Choosing operators to bound an observable: one C–H σ bond and one unpaired electron of the cyclopropyl radical with its C3–H8 bond stretched to 1.45 Å

The cyclopropyl radical (C₃H₅, SMILES C1C[CH]1, with its heavy atoms numbered from the left), with its C3–H8 bond stretched from 1.07 to 1.45 Å. We keep 3 electrons in 3 localized ROHF/def2-SVP orbitals of the doublet, and freeze the other 20. Filled in the mean field: 1 = σ(C3–H8). Half filled: 2 = sp(C3). Empty: 3 = σ*(C3–H8).

Let a_p and b_p remove an up and a down electron from orbital p, and E_pq = a_p†a_q + b_p†b_q. Then H = Σ h_pq E_pq + ½ Σ (pq|rs) (E_pq E_rs − δ_qr E_ps) is defined by these rounded integrals, with h_pq = h_qp and (pq|rs) = (qp|rs) = (rs|pq). Any others are set to zero. That can drop small repulsion integrals, apart from their mean field, which we add to h. With that and the rounding, this H is only a model of the active space. Energies are in millihartree.
h11 = −1552, h22 = −1186, h33 = −1019, h12 = −44, h13 = −122, h23 = −20
(11|11) = 585, (11|22) = 415, (11|33) = 561, (22|22) = 556, (22|33) = 424, (33|33) = 587
(12|12) = 39, (13|13) = 150, (23|23) = 31
(11|12) = −8, (11|13) = 23, (11|23) = 25, (22|12) = 52, (22|13) = 104, (22|23) = −21, (33|12) = −15, (33|13) = 13, (33|23) = 16
(12|13) = 29, (12|23) = 10, (13|23) = −31

E₀ is the lowest energy of this finite-basis H for 3 electrons with total spin 1/2. ⟨H⟩ is linear in the moments γ_pq = ⟨E_pq⟩ and Γ(pq|rs) = ⟨E_pq E_rs⟩ − δ_qr γ_ps, the spin-free one- and two-electron reduced density matrices (RDMs). As H is real, we can take the state to be real, with γ_pq = γ_qp and Γ(pq|rs) = Γ(rs|pq) = Γ(qp|sr). Minimizing ⟨H⟩ over all values of the moments that meet a chosen set of necessary conditions is a semidefinite program, and gives a lower bound (the variational 2-RDM method, or bootstrap).

Our operators are the excitations E_pq, the triplet excitations M_pq = √6 b_p†a_q, the singlet pairs S_pq = b_q a_p + b_p a_q, the triplet pairs T_pq = √6 a_q a_p, the hole pairs S† and T†, and c_p = √2 a_p and c†. The square roots only clear fractions. Averaging a state over all directions of its spin leaves γ and Γ unchanged, so we always do so, for trial states too. Then γ and Γ determine the averages of our operators' products. Normal ordering gives
⟨M_pq†M_rs⟩ = 3δ_pr γ_qs − Γ(qp|rs) − 2Γ(qs|rp)
⟨S_pq†S_rs⟩ = Γ(pr|qs) + Γ(ps|qr)
⟨T_pq†T_rs⟩ = Γ(pr|qs) − Γ(ps|qr)
For holes, add 2δ_pq w_rs + 2δ_rs w_pq − δ_ps w_rq − δ_rq w_ps to each Γ(pq|rs), where w = δ − γ.

The N-representability conditions that we impose are:
- Sum rules, two for the number of electrons and one for the total spin: Σ γ_pp = 3, Σ_r Γ(pq|rr) = 2γ_pq and Σ Γ(pq|qp) = 0.
- Box bounds: 0 ≤ γ_pp ≤ 2, 0 ≤ Γ(pp|qq) ≤ 4, and any other γ is within ±1 and Γ within ±2.
- ⟨A†A⟩ ≥ 0 for each single operator A above.
- The square O†O has ⟨O†O⟩ ≥ 0 for every real combination O of the operators in a chosen basis, so that their moment matrix ⟨A†B⟩ is positive semidefinite. It has a block for each type of operator, and the constant 1 counts as type E. Complete blocks give the P (S, T), Q (S†, T†) and G (E, M) conditions.

This H is small enough to diagonalize, so we do that first. To make a trial state, we take the main kets of the exact lowest state, and optimize and round their amplitudes. This trial state, which we don't normalize, gives an upper bound. In its kets, pq creates the singlet pair a_p†b_q† + a_q†b_p†, pp creates a_p†b_p†, and a lone p creates a_p†.
ψ = 200|11 2⟩ − 27|33 2⟩ − 8|33 1⟩ + 7|22 3⟩ + 6|23 1⟩ − 3|11 3⟩ + 3|13 2⟩
Its energy is U ≈ −2937.379, and its correlation energy, counted from its first ket, is 23. The orbitals hold 1.96, 1.00 and 0.04 electrons. By the gap we mean U minus the lower bound, and by a gain or loss a rise or fall of the lower bound. We also solve with complete blocks beforehand, and use that bound and E₀ to judge our progress and decide when to stop.

We want to bound X = γ33 in the lowest state with this number and spin. It is the number of electrons in orbital 3, and is 0.0415 in ψ. That lowest state has ⟨H⟩ ≤ U, so we add that to the conditions, and find the least and the greatest X that they allow. We start from 21 operators, add 5 by a greedy search for the energy's bound, and drop 9 that add little to it. That gives this basis:
Block E: all but E22
Block M: M11, M13, M31, M33
Block S†: all but S12† and S23†

We first find the interval that complete blocks allow, so that we can stop if ours gets nearly as narrow. At each step we look for single operators or groups of up to three that would rule out the solution at either end, and shortlist them by cheap estimates that use ψ. We try each candidate by solving for both ends again, and keep the one that narrows the interval most per operator. Those that we show or work through are picked afterwards: the winner, the best for each end and for the energy, and a sample that favours the better ones. We give each with the lowest eigenvalue that its block would have at each end's solution, and with what it would gain for the energy's own lower bound. The ends are rounded outwards, and their rises and falls follow from the rounded ends. Choices are made before rounding, and ties or very near ties are broken arbitrarily. Gains, losses and computed bounds follow from the rounded gaps, so a very small gain or loss shows as zero. Moments, matrix entries, weights and other diagnostics are each rounded from unrounded values, so they can disagree in the last digits, or show as zero when small. Numbers are computed in floating point unless they are called proved. Proved bounds are also rounded outwards, and the proof rounds U up. By the minimizer we mean the optimal moments, taken near their analytic centre if they aren't unique.

Step 1. Now 0.0151 ≤ X ≤ 0.1037, and the gap is 5.81. We try 12 candidates, and show 5.
The solution with the least X has γ33 = 0.015 (0.042 in ψ). For A = M13, B = M31, C = M32 and D = M22,
⟨A†A⟩ = 3γ33 − 2Γ(11|33) − Γ(13|31) = 0.0365
⟨A†B⟩ = −3Γ(13|13) = 0.466, ⟨B†B⟩ = 3γ11 − 2Γ(11|33) − Γ(13|31) = 5.95
⟨A†C⟩ = −3Γ(13|23) = −0.156, ⟨B†C⟩ = 3γ12 − 2Γ(12|33) − Γ(13|32) = 0.00, ⟨C†C⟩ = 3γ22 − 2Γ(22|33) − Γ(23|32) = 2.98
⟨A†D⟩ = −2Γ(12|23) − Γ(13|22) = 0.12, ⟨B†D⟩ = −2Γ(12|23) − Γ(13|22) = 0.12, ⟨C†D⟩ = −3Γ(22|23) = 0.00, ⟨D†D⟩ = 3γ22 − 3Γ(22|22) = 3.00
So O = A − 0.08B + 0.05C − 0.04D has ⟨O†O⟩ = −0.012, against 0.022 in ψ.
add | eigenvalue at the least X | at the greatest | rise of the least X | fall of the greatest | gain for the energy
M12 | −0.0035 | −0.0060 | 0.0001 | 0.0002 | 0.07
M21, M32 | −0.016 | −0.059 | 0.0031 | 0.0079 | 1.54
M22, M32 | −0.012 | −0.044 | 0.0024 | 0.0061 | 1.20
S22, S33 | −0.083 | −0.20 | 0.0013 | 0.0052 | 0.79
S23† | −0.010 | −0.032 | 0.0005 | 0.0041 | 0.72
We keep M21 and M32.

Step 2. Now 0.0182 ≤ X ≤ 0.0958, and the gap is 4.27. We try 9 candidates, and show 5.
The solution with the greatest X has Γ(23|23) = −0.13 (0.00 in ψ; coefficient 31 in ⟨H⟩, counting every term with this moment), Γ(22|22) = 0 and Γ(33|33) = 0.09. For O = S22 + 0.7 S33,
⟨O†O⟩ = 2Γ(22|22) + 0.98Γ(33|33) + 2.8Γ(23|23) = 0.00 + 0.09 − 0.36 = −0.27, against 0.043 in ψ.
add | at the least | at the greatest | rise | fall | energy
M22 | −0.0041 | −0.014 | 0.0015 | 0.0054 | 0.68
S11, S22, S33 | −0.11 | −0.24 | 0.0018 | 0.0068 | 0.93
S22, S23 | 0.0016 | −0.0061 | 0.0000 | 0.0003 | 0.00
S22, S33 | −0.10 | −0.19 | 0.0015 | 0.0059 | 0.79
S12† | −0.0039 | −0.011 | 0.0002 | 0.0010 | 0.13
We keep M22, which flips the spin in sp(C3).

Step 3. Now 0.0197 ≤ X ≤ 0.0904, and the gap is 3.59. We try 10 candidates, and show 6.
The solution with the least X has Γ(22|33) = 0.017 (0.039 in ψ) and Γ(11|33) = 0.0027 (0.0049 in ψ). For A = T13 and B = T23,
⟨A†A⟩ = Γ(11|33) − Γ(13|31) = 0.00436
⟨A†B⟩ = Γ(12|33) − Γ(13|32) = 0.0111, ⟨B†B⟩ = Γ(22|33) − Γ(23|32) = 0.0243
So O = A − 0.4B has ⟨O†O⟩ = −0.00063, against 0.0065 in ψ.
add | at the least | at the greatest | rise | fall | energy
M12 | −0.0026 | −0.016 | 0.0000 | 0.0005 | 0.05
M23 | −0.010 | −0.033 | 0.0001 | 0.0003 | 0.08
S22, S23 | 0.0007 | −0.0027 | 0.0000 | 0.0000 | 0.00
S22, S33 | −0.16 | −0.27 | 0.0052 | 0.0126 | 1.71
T13, T23 | −0.00063 | 0.010 | 0.0000 | 0.0000 | 0.00
T12†, T13† | −0.00055 | −0.0062 | 0.0000 | 0.0002 | 0.01
We keep S22 and S33.

Step 4. Now 0.0249 ≤ X ≤ 0.0778, and the gap is 1.884. We try 15 candidates, and show 9.
The solution with the greatest X has Γ(11|23) = −0.07 (−0.03 in ψ; coefficient 50 in ⟨H⟩) and γ33 = 0.08 (0.04 in ψ). For A = S13† and B = S12†,
⟨A†A⟩ = 2 − γ11 − γ33 + Γ(11|33) + Γ(13|31) = 0.000
⟨A†B⟩ = −γ23 + Γ(11|23) + Γ(12|31) = −0.034, ⟨B†B⟩ = 2 − γ11 − γ22 + Γ(11|22) + Γ(12|21) = 0.04
So O = A + 0.6B has ⟨O†O⟩ = −0.026, against 0.0033 in ψ.
add | at the least | at the greatest | rise | fall | energy
M12 | −0.027 | −0.057 | 0.0014 | 0.0038 | 0.349
M23 | −0.040 | −0.061 | 0.0019 | 0.0052 | 0.466
S11 | −0.011 | −0.024 | 0.0006 | 0.0022 | 0.204
S11, S13, S23 | −0.027 | −0.054 | 0.0034 | 0.0119 | 0.843
S12, S23 | −0.020 | −0.039 | 0.0017 | 0.0065 | 0.493
S13 | −0.00019 | 0 | 0.0000 | 0.0000 | 0.004
S13, S23 | −0.019 | −0.043 | 0.0024 | 0.0094 | 0.668
S12† | −0.019 | −0.040 | 0.0028 | 0.0088 | 0.684
T13, T23 | −0.0052 | −0.00027 | 0.0006 | 0.0000 | 0.064
We keep S12†, which puts a singlet pair into σ(C3–H8) and sp(C3).

Step 5. Now 0.0277 ≤ X ≤ 0.0690, and the gap is 1.200. We try 8 candidates, and show 6.
The solution with the greatest X has Γ(23|23) = −0.021 (0.000 in ψ; coefficient 31 in ⟨H⟩), Γ(13|13) = −0.33 (−0.26 in ψ; coefficient 150 in ⟨H⟩), Γ(11|11) = 1.93, Γ(12|12) = −0.007, Γ(22|22) = 0.006 and Γ(33|33) = 0.068. For O = S22 + 0.9 S33 + 0.15 S11,
⟨O†O⟩ = 2Γ(22|22) + 1.62Γ(33|33) + 0.045Γ(11|11) + 3.6Γ(23|23) + 0.6Γ(12|12) + 0.54Γ(13|13) = 0.012 + 0.110 + 0.087 − 0.076 − 0.004 − 0.178 = −0.049, against 0.012 in ψ.
add | at the least | at the greatest | rise | fall | energy
M12 | −0.0012 | −0.0039 | 0.0007 | 0.0030 | 0.173
M12, M23 | −0.0028 | −0.0046 | 0.0014 | 0.0036 | 0.257
M23 | −0.0017 | −0.0010 | 0.0001 | 0.0003 | 0.046
S11 | −0.0083 | −0.025 | 0.0007 | 0.0027 | 0.172
S13 | −0.00078 | −0.00084 | 0.0001 | 0.0001 | 0.028
S23 | −0.0026 | −0.0087 | 0.0004 | 0.0014 | 0.104
We keep M12, which moves an electron from sp(C3) to σ(C3–H8) and flips its spin.

Step 6. Now 0.0284 ≤ X ≤ 0.0660, and the gap is 1.027. We try 6 candidates, and show 5.
The solution with the greatest X has Γ(12|22) = −0.028 (−0.002 in ψ; coefficient 104 in ⟨H⟩). For A = S22†, B = S12†, C = S11† and D = S23†,
⟨A†A⟩ = 4 − 4γ22 + 2Γ(22|22) = 0.0161
⟨A†B⟩ = −2γ12 + 2Γ(12|22) = −0.02071, ⟨B†B⟩ = 2 − γ11 − γ22 + Γ(11|22) + Γ(12|21) = 0.0287
⟨A†C⟩ = 2Γ(12|12) = −0.0094, ⟨B†C⟩ = −2γ12 + 2Γ(11|12) = −0.0017, ⟨C†C⟩ = 4 − 4γ11 + 2Γ(11|11) = 0.13
⟨A†D⟩ = −2γ23 + 2Γ(22|23) = 0.042, ⟨B†D⟩ = −γ13 + Γ(12|23) + Γ(13|22) = −0.096, ⟨C†D⟩ = 2Γ(12|13) = −0.10, ⟨D†D⟩ = 2 − γ22 − γ33 + Γ(22|33) + Γ(23|32) = 0.97
So O = A + 0.9B + 0.1C + 0.06D has ⟨O†O⟩ = −0.0019, against 0.0033 in ψ.
add | at the least | at the greatest | rise | fall | energy
S11 | −0.012 | −0.025 | 0.0011 | 0.0033 | 0.212
S12 | 0 | −0.00031 | 0.0000 | 0.0001 | 0.000
S13 | −0.0012 | −0.0020 | 0.0004 | 0.0006 | 0.064
S23 | −0.0048 | −0.0091 | 0.0009 | 0.0028 | 0.186
S23† | −0.00077 | −0.0025 | 0.0001 | 0.0007 | 0.032
We keep S11, which takes a singlet pair from σ(C3–H8).

Step 7. Now 0.0295 ≤ X ≤ 0.0627, and the gap is 0.815. We try 8 candidates, and show 6.
The solution with the greatest X has Γ(13|32) = 0.000 (−0.004 in ψ; coefficient −62 in ⟨H⟩) and Γ(23|32) = −0.027 (−0.018 in ψ; coefficient 31 in ⟨H⟩). For A = S13, B = S23 and C = S12,
⟨A†A⟩ = Γ(11|33) + Γ(13|31) = 0.0016
⟨A†B⟩ = Γ(12|33) + Γ(13|32) = 0.0095, ⟨B†B⟩ = Γ(22|33) + Γ(23|32) = 0.032
⟨A†C⟩ = Γ(11|23) + Γ(12|31) = −0.017, ⟨B†C⟩ = Γ(12|23) + Γ(13|22) = −0.10, ⟨C†C⟩ = Γ(11|22) + Γ(12|21) = 0.96
So O = A − 0.3B − 0.01C has ⟨O†O⟩ = −0.0014, against 0.00024 in ψ.
add | at the least | at the greatest | rise | fall | energy
M23 | −0.0019 | −0.0014 | 0.0009 | 0.0005 | 0.076
S12, S13, S23 | −0.0030 | −0.0043 | 0.0006 | 0.0018 | 0.097
S12, S23 | −0.0030 | −0.0036 | 0.0004 | 0.0006 | 0.046
S13 | −0.00049 | −0.00020 | 0.0002 | 0.0000 | 0.008
S13, S23 | −0.0014 | −0.0032 | 0.0006 | 0.0016 | 0.092
S23† | −0.00063 | −0.0016 | 0.0002 | 0.0005 | 0.032
We keep M23, which moves an electron from σ*(C3–H8) to sp(C3) and flips its spin.

Step 8. Now 0.0304 ≤ X ≤ 0.0622, and the gap is 0.739. We try 7 candidates.
The solution with the greatest X has Γ(13|32) = 0.001 (−0.004 in ψ; coefficient −62 in ⟨H⟩) and Γ(22|23) = 0.0074 (0.0046 in ψ; coefficient −42 in ⟨H⟩). For A = S13, B = S22 and C = S23,
⟨A†A⟩ = Γ(11|33) + Γ(13|31) = 0.0023
⟨A†B⟩ = 2Γ(12|32) = 0.0025, ⟨B†B⟩ = 2Γ(22|22) = 0.008
⟨A†C⟩ = Γ(12|33) + Γ(13|32) = 0.0121, ⟨B†C⟩ = 2Γ(22|23) = 0.015, ⟨C†C⟩ = Γ(22|33) + Γ(23|32) = 0.029
So O = A + 0.6B − 0.6C has ⟨O†O⟩ = −0.0067, against 0.00057 in ψ.
add | at the least | at the greatest | rise | fall | energy
S12 | −0.0018 | −0.0011 | 0.0001 | 0.0001 | 0.014
S12, S13, S23 | −0.0034 | −0.0063 | 0.0016 | 0.0039 | 0.214
S12, S23 | −0.0034 | −0.0045 | 0.0004 | 0.0008 | 0.055
S13 | −0.00085 | −0.00033 | 0.0002 | 0.0000 | 0.009
S13, S23 | −0.0015 | −0.0046 | 0.0015 | 0.0039 | 0.211
S23 | −0.0012 | −0.0024 | 0.0001 | 0.0006 | 0.035
S23† | −0.0014 | −0.0027 | 0.0002 | 0.0010 | 0.050
We keep S13 and S23.

We have added 11 operators. We stop here, because little is left to gain in this way. A greedy search for the energy's bound, in which we allow larger groups, would have added the same ones.
basis | least X | greatest X | energy's gap
chosen for X | 0.0319 | 0.0583 | 0.528
complete | 0.0324 | 0.0571 | 0.468

For a proof, we bound H + fX from below with our basis, where 1/|f| is about the multiplier of the energy condition at each end. The certificates, rounded to rational numbers and verified in exact arithmetic, prove that in every state with this number and spin:
⟨H⟩ + 94X ≥ −2934.376, so ⟨H⟩ ≤ −2937.378 gives X ≥ 0.0319.
⟨H⟩ − 69X ≥ −2941.398, so ⟨H⟩ ≤ −2937.378 gives X ≤ 0.0583.
So we have proved 0.0319 ≤ X ≤ 0.0583 in the lowest state of this H with this number and spin. The exact state from our earlier diagonalization has X ≈ 0.0433.